Lowest level of a quantum-well structure with 200 meV barriers

In this cross-section the outer rectangles reach to infinity. The inner columns are 4 and 6 nm wide, and the inner rows, from the top, 8 and 5 nm high.

  1    2    3    4
  5   [6]   7    8
 [9] [10] [11]  12
 13   14   15   16

Brackets mark the well material, with V = 0 and effective mass m = 0.2. Elsewhere V = 200 meV and m = 0.22. Bound the lowest level E of −∇·c∇ + V in the plane, where c = (38.1/m) meV·nm², and its binding energy below the continuum of the quantum wells. Where is the coarse lower bound's slack?

Bounds, including those on the binding energy, are rounded outwards (lower ones down, upper ones up). Gaps and binding energies come from the printed bounds.

In meV and nm, c = 190.5 in the well and 173.2 outside. Motion along any one column or row costs at least that line's one-dimensional lowest level ε.

line | well widths | ε ≥
column 1, 5, 9, 13 | 5 nm | 37.2
column 2, 6, 10, 14 | 13 nm | 8.2
column 3, 7, 11, 15 | 5 nm | 37.2
column 4, 8, 12, 16 | no well | 200
row 1, 2, 3, 4 | no well | 200
row 5, 6, 7, 8 | 4 nm | 50.1
row 9, 10, 11, 12 | unbounded | 0
row 13, 14, 15, 16 | no well | 200

The outermost lines put the continuum's edge between 37.261 and 37.262. With ε as the potential along the other axis, and the smaller c throughout, the adiabatic bound is E ≥ 26.8 by columns and 26.5 by rows. Hard walls around a 5 nm strip give E ≤ 190.5×π²/25 ≤ 75.3, too high to show binding.

Hersch's method gives each shared border its own number p, and adds p∫ψ² over that border to the energy on one side and −p∫ψ² on the other, which changes nothing in total. Each rectangle then separates into intervals with these Robin coefficients at their ends (c∂ψ/∂n + pψ = 0), and E is at least the lowest rectangle's level. The table gives each interval's two coefficients and its ground state, with rounded constants and coordinates measured within the rectangle, and adds up the exact levels, each rounded down.

rectangle | x ends: ground state | y ends: ground state | level ≥
1 | (open, −168): exp(0.970x) | (−4, open): exp(−0.0231y) | 200 − 163.0 − 0.1 = 36.9
2 | (168, 168): sin(0.534x + 0.50) | (−192, open): exp(−1.11y) | 200 + 49.3 − 212.9 = 36.4
3 | (−168, 166): cosh(0.970(6−x) + 2.6) | (−16, open): exp(−0.0924y) | 200 − 163.0 − 1.5 = 35.5
4 | (−166, open): exp(−0.959x) | (−28, open): exp(−0.162y) | 200 − 159.2 − 4.6 = 36.2
5 | (open, −102): exp(0.589x) | (−136, 4): cosh(0.785(8−y) + 0.029) | 200 − 60.1 − 106.9 = 33.0
6 | (102, 126): cos(0.457x − 0.86) | (−38, 192): sinh(0.186(8−y) + 0.19) | 39.8 − 6.6 = 33.2
7 | (−126, 34): cosh(0.728(6−x) + 0.28) | (−114, 16): cosh(0.658(8−y) + 0.14) | 200 − 91.8 − 75.1 = 33.1
8 | (−34, open): exp(−0.196x) | (−166, 28): cosh(0.959(8−y) + 0.17) | 200 − 6.7 − 159.2 = 34.1
9 | (open, −18): exp(0.0945x) | (168, 136): sin(0.429y + 0.45) | −1.8 + 35.1 = 33.3
10 | (18, 28): cos(0.235x − 0.38) | (172, 38): sin(0.346y + 0.37) | 10.5 + 22.7 = 33.2
11 | (−28, 184): sinh(0.0457(6−x) + 0.047) | (172, 114): sin(0.419y + 0.43) | −0.4 + 33.4 = 33.0
12 | (−184, open): exp(−1.06x) | (110, 166): sin(0.426(5−y) + 0.42) | 200 − 195.5 + 31.4 = 35.9
13 | (open, −12): exp(0.0693x) | (open, −168): exp(0.970y) | 200 − 0.9 − 163.0 = 36.1
14 | (12, 12): cos(0.182x − 0.36) | (open, −172): exp(0.993y) | 200 + 5.7 − 170.9 = 34.8
15 | (−12, 128): sin(0.158(6−x) + 0.21) | (open, −172): exp(0.993y) | 200 + 4.3 − 170.9 = 33.4
16 | (−128, open): exp(−0.739x) | (open, −110): exp(0.635y) | 200 − 94.7 − 69.9 = 35.4

Hence E ≥ 33.0, set by rectangles 5 and 11. Subdividing tightens this. Each row below uses the optimal p on its grid for the lower bound, and Rayleigh–Ritz with piecewise biquadratic functions for the upper one. Those end in exponential tails.

parts per inner side | per open side | numbers p | lower | upper | gap/binding | time
1 | 1 | 24 | 33.34 | 37.08 | 147% | 9 ms
2 | 2 | 112 | 34.17 | 35.14 | 38% | 40 ms
4 | 4 | 480 | 34.52 | 34.77 | 9.8% | 90 ms
8 | 8 | 1984 | 34.660 | 34.718 | 2.3% | 0.4 s
16 | 17 | 8580 | 34.699 | 34.714 | 0.59% | 3.2 s

It binds by 2.547 to 2.563 meV (the table divides by the first), where the adiabatic bound allows 10.5 and the certificate 4.3.

With undivided rectangles, the best p makes all 16 levels equal, and their Lagrange multipliers act as probabilities. On the best trial state the 16 inequalities have a total slack of 34.714 − 33.34 ≈ 1.4. The shares, uncertified, are:

rectangle | multiplier | trial probability | slack
9 | 35.6% | 35.0% | 11.6%
10 | 31.0% | 34.3% | 13.8%
11 | 14.3% | 14.5% | 6.5%
6 | 14.4% | 11.0% | 12.4%
5 | 1.7% | 1.9% | 38.6%
7 | 1.0% | 1.2% | 16.5%
13 | 1.0% | 1.0% | 0.2%
14 | 0.6% | 0.7% | <0.1%
the other eight together | 0.4% | 0.4% | 0.4%